Young-diagram inequalities for the SU(4) cross-coupled ladder

For each n ∈ ℤ, the sites aₙ and bₙ have four states (colours), P swaps two sites, and

H = Σₙ [4 [P(aₙ, aₙ₊₁) + P(bₙ, bₙ₊₁)] + 3 P(aₙ, bₙ) + 2 [P(aₙ, bₙ₊₁) + P(bₙ, aₙ₊₁)]].

Bound the ground-state energy per cell, e, in exact rationals.

Bounds are rounded outwards (lower ones down, upper ones up), but values after ≈ are rounded to the nearest. The gap and percentages come from the printed bounds.

Averaged over n, let x = ⟨P(aₙ, aₙ₊₁) + P(bₙ, bₙ₊₁)⟩/2, y = ⟨P(aₙ, bₙ)⟩ and z = ⟨P(aₙ, bₙ₊₁) + P(bₙ, aₙ₊₁)⟩/2, so that e = 8x + 3y + 4z. A block here is two groups of sites, with one coupling inside each and one between them. The sum P(A) of all swaps in a group equals Σ(column − row) over the boxes of its Young diagram, which has at most four rows and is written by row lengths. The swaps across are P(A; B) = P(A ∪ B) − P(A) − P(B), and α⊗β → γ gives the diagrams of A, B and A ∪ B. A block's lowest level, averaged over its images under the lattice's symmetries, is a linear inequality on the means, and a linear program combines these.

Single bonds give x ≥ −1, y ≥ −1 and z ≥ −1, so e ≥ −8 − 3 − 4 = −15. Such blocks of three or four gain nothing in x, y and z alone.

Blocks of up to five sites:
- 2P(b₁, a₂; a₁) − P(b₁, a₂) is least for [11]⊗[1] → [111], at 2(−3 + 1) − (−1) = −3, tied with [2]⊗[1] → [21], so 2x + 2y − z ≥ −3.
- P(a₁, b₁, b₂, a₃; a₂) is least for [211]⊗[1] → [2111], at −5 + 2 = −3, so 2x + y + z ≥ −3 (the last optimum had −4).
- 2P(a₁, b₁, a₃; a₂, b₂) − P(a₂, b₂) is least for [111]⊗[2] → [2111], at 2(−5 + 3 − 1) − 1 = −7, tied with [21]⊗[11] → [2111] and [21]⊗[2] → [221], so 6x − y + 6z ≥ −7 (was −11).
Then e = (3/5)(2x + 2y − z) + (11/5)(2x + y + z) + (2/5)(6x − y + 6z) ≥ −9/5 − 33/5 − 14/5 = −56/5 = −11.2. An optimal point is x = −9/10, y = −4/5, z = −2/5.

Blocks of six sites:
- P(a₁, b₁, a₃, b₃; a₂, b₂) is least for [211]⊗[2] → [2211], at −5 + 2 − 1 = −4, tied with [22]⊗[11] → [2211], [22]⊗[2] → [222] and [31]⊗[11] → [3111], so x + z ≥ −1 (was −13/10).
Then e = (4/3)(2x + 2y − z) + (16/3)(x + z) + (1/3)y ≥ −4 − 16/3 − 1/3 = −29/3 ≈ −9.6667. An optimal point is x = −2/3, y = −1, z = −1/3.

Bring in the uncoupled p = ⟨P(aₙ, aₙ₊₂) + P(bₙ, bₙ₊₂)⟩/2, which must cancel in the end:
- P(b₁, a₂, b₂, a₃; a₁, b₃) is least for [211]⊗[2] → [2211], at −5 + 2 − 1 = −4, tied with [22]⊗[11] → [2211], [22]⊗[2] → [222] and [31]⊗[11] → [3111], so x + y + z + p ≥ −2.
- 3P(a₁, b₂, a₃; a₂) − P(a₁, b₂, a₃) is least for [111]⊗[1] → [1111], at 3(−6 + 3) − (−3) = −6, tied with [21]⊗[1] → [211] and [3]⊗[1] → [31], so 6x + 3y − 2z − p ≥ −6.
Then e = (1/2)(x + y + z + p) + (1/2)(6x + 3y − 2z − p) + (9/2)(x + z) + y ≥ −1 − 3 − 9/2 − 1 = −19/2 = −9.5. An optimal point is x = −5/8, y = −1, z = −3/8, p = 0.

All two-group blocks of up to six among seven consecutive sites (ordered a₁, b₁, a₂, …), with 7 unknowns, stay at −19/2. The uncoupled p was picked with hindsight, by trying subsets of the means in this program's certificate.

From above, take products of antisymmetrized blocks. A swap is −1 inside one, and between blocks its mean is the chance of equal colours. Periods of 1, 2, 3 and 4 cells were searched.
- Single sites, repeated every two cells: give colour 1 to a₁, colour 2 to b₁, colour 3 to a₂ and colour 4 to b₂. Then x = 0, y = 0 and z = 0, so e ≤ 0.
- Pairs, repeated every two cells: antisymmetrize a₁b₁ in colours {1, 2} and a₂b₂ in colours {3, 4}. Then x = 0, y = −1 and z = 0, so e ≤ −3.
- Up to four sites, repeated every two cells: antisymmetrize a₁b₁a₂b₂ in a singlet. Then x = (−2×1 + 2×1/4)/4 = −3/8, y = −1 and z = (−2×1 + 2×1/4)/4 = −3/8, so e ≤ −15/2 = −7.5.

Numerically, weighted clusters of 8 sites certify e ≥ −9.085 (5 s), and a matrix-product state of bond dimension 32 certifies e ≤ −8.056 (4 s). The gap between the rational bounds −19/2 and −15/2 is 2.00, about 17% of the best upper bound's depth below the infinite-temperature energy of 3.75.

The matrix-product state has x = −0.480, y = −0.962, z = −0.333 and p = 0.329 (uncertified).

With coupling J on the z bonds, e = 8x + 3y + 2Jz. Keep to coupled pairs. Other blocks then matter too:
- 2P(a₁, a₂; b₁) − P(a₁, a₂) is least for [11]⊗[1] → [111], at 2(−3 + 1) − (−1) = −3, tied with [2]⊗[1] → [21], so −x + 2y + 2z ≥ −3.

J | optimal x, y, z | e ≥
0 to 7/4 | −1, −1/2, 0 | −19/2
7/4 to 4 | −2/3, −1, −1/3 | −25/3 − (2/3)J
4 to 25/4 | −1/3, −1, −2/3 | −17/3 − (4/3)J
25/4 to 16 | 0, −1/2, −1 | −3/2 − 2J